A wire with four sharp bends

A hard-walled strip of width 1 has mitred corners. Its centre line comes from infinity, turns 120° left at A, runs 2, turns 60° right at B, runs 1, turns 90° left at C, runs 1.5, turns 90° right at D, and goes on for ever. Bound the eigenvalues λₙ of −∇² below the continuum's edge π².

Bounds are rounded outwards (lower ones down, upper ones up). Gaps and binding energies come from the printed numbers.

A 60° sector of radius 2 fits into the outer corner at A, out to the inner corner. The first zero of J₃ is below 6.381, so λ₁ ≤ (6.381/2)² ≤ 10.18, too high to show binding.

Let the two leads start 1/4 beyond the first and last inner corners. Cut each lead off. A hard wall at the cut raises the levels. A Robin wall with the coefficient κ = √(t − ε), where t is that lead's threshold, can only lower any level that lies below the energy ε. With ε at the edge, finite elements (Lehmann–Goerisch from below, Ritz from above) bracket the count:

lead kept, in widths | Robin levels ≥ | hard levels ≤ | count | time
0 | 7.478, 8.406, 9.874 | 8.443, 9.086, 11.27 | 2 | 0.5 s
1/2 | 7.777, 8.602, 9.873 | 8.009, 8.818, 10.48 | 2 | 0.2 s
3/2 | 7.872, 8.688, 9.872 | 7.895, 8.715, 10.11 | 2 | 0.2 s

Putting ε at each level gives the lower bounds below, and trial tails that decay at the rate κ give the upper ones. Binding is the edge minus the upper bound.

n | κ | lower | upper | binding/edge | gap/binding
1 | 1.407 | 7.873 | 7.886 | 20.1% | 0.66%
2 | 1.08 | 8.7008 | 8.7021 | 11.8% | 0.11%

So exactly two levels lie below the edge. By the same method, a lone bend has its lowest level in [9.7195, 9.7199] at 60°, [9.1690, 9.1702] at 90° and [7.9131, 7.9186] at 120°. So by the upper bounds λ₁ binds 1.02 times as strongly as the sharpest bend alone. The table gives the trial probabilities (uncertified).

n | AB | BC | CD | both ends
1 | 49.4% | 2.2% | 1.1% | 47.3%
2 | 4.8% | 22.2% | 47.7% | 25.3%